Casimir bounds for Mn₅Cr₄ as a gyroelongated square pyramid

Sites 1, 4, 6, 8 are Cr³⁺ (s = 3/2); sites 2, 3, 5, 7, 9 are Mn²⁺ (s = 5/2). H = Σ J Sᵢ·Sⱼ over 20 bonds (model values, cm⁻¹):
J = 16 on 1–4, 1–6, 4–8
J = 4 on 1–2, 1–5, 1–9, 2–6, 3–4, 3–8, 4–5, 4–9, 5–6, 5–8, 6–7, 7–8
J = 1 on 2–3, 2–7, 2–9, 3–7, 3–9
Bound E₀, the lowest of its 1,990,656 energies, by splitting H into solvable pieces.

Bounds are rounded outwards (lower ones down, upper ones up). Gaps, the slack and its shares come from the printed numbers.

If H is a sum of pieces, E₀ is at least the sum of their lowest eigenvalues. S(A) sums the spins on the sites A, so S(A)² = Σ s(s+1) + 2Σ Sᵢ·Sⱼ. Two such spins of sizes a and b, coupled to c (written a ⊗ b → c), have S(A)·S(B) = [c(c+1) − a(a+1) − b(b+1)]/2. Images are under (1 4)(2 3)(6 8).

Minimizing each bond, E₀ ≥ −12×4×(3/2)×(5/2 + 1) − 3×16×(3/2)×(3/2 + 1) − 5×(5/2)×(5/2 + 1) = −475.75. That would need S₂·S(1,3,6,7,9) = −2×5.25 − 3×8.75 = −36.75, below its minimum −28.75.

A star is a site with some of its neighbours. A linear program shares the couplings among stars:
  4 S₁·S(2,4,5,6) ≥ −4×(3/2)×(8 + 1) = −54; likewise S₄·S(1,3,5,8)
  4 S₁·S(4,6,9) ≥ −4×(3/2)×(11/2 + 1) = −39; likewise S₄·S(1,8,9)
  0.5 S₂·S(3,7,9) ≥ −0.5×(5/2)×(15/2 + 1) = −10.625; likewise S₃·S(2,7,9)
  4 S₆·S(1,5,7) ≥ −4×(3/2)×(13/2 + 1) = −45; likewise S₈·S(4,5,7)
  0.5 S₂·S(7,9) ≥ −0.5×(5/2)×(5 + 1) = −7.5; likewise S₃·S(7,9)
  4 S₆·S(1,2) ≥ −4×(3/2)×(4 + 1) = −30; likewise S₈·S(3,4)
Pairs in several pieces get their full J: 4×4 = 16 on 1–4, 1–6; 2×0.5 = 1 on 2–3, 2–7, 2–9 (and pairs equivalent by symmetry). So E₀ ≥ −2×54 − 2×39 − 2×10.625 − 2×45 − 2×7.5 − 2×30 = −372.25. No weights do better: ⟨Sᵢ·Sⱼ⟩ = −3.75 on 1–2, 1–5, 1–6, 1–9, 2–6, 3–4, 3–8, 4–5, 4–8, 4–9, 5–6, 5–8, 6–7, 7–8; −2.25 on 1–4; −6.25 on 2–3; −7.5 on 2–7, 2–9, 3–7, 3–9 obeys all such inequalities at this energy. But it makes S(2,3,7)² = 26.25 + 2×(−6.25 − 2×7.5) = −16.25, below its minimum 0.75.

Adding triangles:
  S₁·S(2,4,6) ≥ −(3/2)×(11/2 + 1) = −9.75; likewise S₄·S(1,3,8)
  5 S₁·S(4,6) ≥ −5×(3/2)×(3 + 1) = −30; likewise S₄·S(1,8)
  1.5 S(1,2,6)² ≥ 1.5×(1/2)×(3/2) = 1.125; likewise S(3,4,8)²
  2 S(1,4,9)² ≥ 2×(1/2)×(3/2) = 1.5
  2 S(1,5,6)² ≥ 2×(1/2)×(3/2) = 1.5; likewise S(4,5,8)²
  0.5 S(2,3,9)² ≥ 0.5×(1/2)×(3/2) = 0.375
  0.5 S(2,6,7)² ≥ 0.5×(1/2)×(3/2) = 0.375; likewise S(3,7,8)²
  3 S₆·S(1,7) ≥ −3×(3/2)×(4 + 1) = −22.5; likewise S₈·S(4,7)
Pairs in several pieces get their full J: 3 + 1 = 4 on 1–2, 2–6, 6–7; 2×5 + 4 + 2×1 = 16 on 1–4; 5 + 4 + 2×3 + 1 = 16 on 1–6 (and pairs equivalent by symmetry). Subtract the squares' s(s+1) terms, 19×3.75 + 12.5×8.75 = 180.625. So E₀ ≥ −2×9.75 − 2×30 + 2×1.125 + 1.5 + 2×1.5 + 0.375 + 2×0.375 − 2×22.5 − 180.625 = −297.25. Bicliques such as S(1,3)·S(2,4,9) gain nothing.

Any state's mean energy bounds E₀ from above. A collinear state with 2, 4, 5, 7 down frustrates 1–6, 1–9, 2–7, 3–8, 3–9, 4–5 and gives −2×36 − 9×15 − 3×6.25 + 2×6.25 + 3×15 + 36 = −132.25. In a coupled state Sᵢ acts as gᵢS(A) (projection theorem), with g = 1 at first. Joining A to B adds the energy K times the product S(A)·S(B), where K = Σ J gᵢgⱼ over the bonds between them:
  Align S(3,5,7) to 15/2: g = 1/3, inner bonds 1×6.25 = 6.25.
  Align S(4,6) to 3: g = 1/2.
  S₁ with S(4,6), 3/2 ⊗ 3 → 3/2: product (3.75 − 3.75 − 12)/2 = −6, K = 2×16×(1/2) = 16, energy −96; g scales by (3.75 − 6)/3.75 = −3/5 and 8/5.
  S(1,4,6) with S₈, 3/2 ⊗ 3/2 → 2: product (6 − 3.75 − 3.75)/2 = −0.75, K = 16×(4/5) = 12.8, energy −9.6; g scales by 1/2 and 1/2.
  S(1,4,6,8) with S(3,5,7), 2 ⊗ 15/2 → 11/2: product (35.75 − 6 − 63.75)/2 = −17, K = 4×(−3/10)×(1/3) + 4×4×(1/3)×(2/5) + 3×4×(1/3)×(1/2) = 56/15, energy −952/15; g scales by (6 − 17)/35.75 = −4/13 and 17/13.
  S(1,3…8) with S₉, 11/2 ⊗ 5/2 → 7: product (56 − 35.75 − 8.75)/2 = 5.75, K = 4×(6/65) + 1×(17/39) + 4×(−8/65) = 61/195, energy 1403/780; g scales by (35.75 + 5.75)/56 = 83/112 and 29/112.
  S(1,3…9) with S₂, 7 ⊗ 5/2 → 9/2: product (24.75 − 56 − 8.75)/2 = −20, K = 4×(249/3640) + 2×1×(1411/4368) + 4×(−83/910) + 1×(29/112) = 2539/3120, energy −2539/156.
So E₀ ≤ 6.25 − 96 − 9.6 − 952/15 + 1403/780 − 2539/156 < −177.29, with S = 9/2.

method | certified E₀ | relative gap to −196.19
20 bonds | ≥ −475.75 | 142%
+ 159 stars | ≥ −372.25 | 90%
+ 12 triangles | ≥ −297.25 | 52%
+ 20 bicliques | ≥ −297.25 | 52%
+ mixtures of S(A)², S(B)², S(A)·S(B) (0.5 s) | ≥ −220.46 | 12%
SDP, ⟨O†O⟩ ≥ 0 for O linear in the spins (21 moments, <0.1 s) | ≥ −253.16 | 29%
SDP, O quadratic (372 moments, 0.2 s) | ≥ −200.96 | 2.4%
collinear | ≤ −132.25 | 33%
coupled | ≤ −177.29 | 9.6%
matrix-product state (80 multiplets kept, S = 5/2, 5 s) | ≤ −196.19 | 0

Uncertified ⟨Sᵢ·Sⱼ⟩, averaged over images, in the matrix-product state (coupled state in brackets): −2.58 (−1.82) on 1–2, −2.53 (−3.00) on 1–4, 0.80 (−0.28) on 1–5, −2.05 (−1.80) on 1–6, −1.04 (−0.09) on 1–9, −5.86 (−6.46) on 2–3, −0.22 (−0.50) on 2–6, 2.07 (−0.11) on 2–7, −2.99 (−1.34) on 2–9, −3.58 (−2.55) on 5–6, −3.70 (−2.55) on 6–7. The last split's slack, −196.19 + 297.25 = 101.06, divides among its pieces by how far their means in that state (from unrounded correlations) exceed their minima:
piece | mean | minimum | share with images
2 S(1,5,6)² | 13.2 | 1.5 | 23%
1.5 S(1,2,6)² | 9.8 | 1.125 | 17%
0.5 S(2,6,7)² | 8.8 | 0.375 | 17%
5 S₁·S(4,6) | −22.9 | −30 | 14%
2 S(1,4,9)² | 14 | 1.5 | 12%
3 S₆·S(1,7) | −17.2 | −22.5 | 10%
S₁·S(2,4,6) | −7.2 | −9.75 | 5%
0.5 S(2,3,9)² | 1.28 | 0.375 | 1%
Rounding makes the shares total 99%.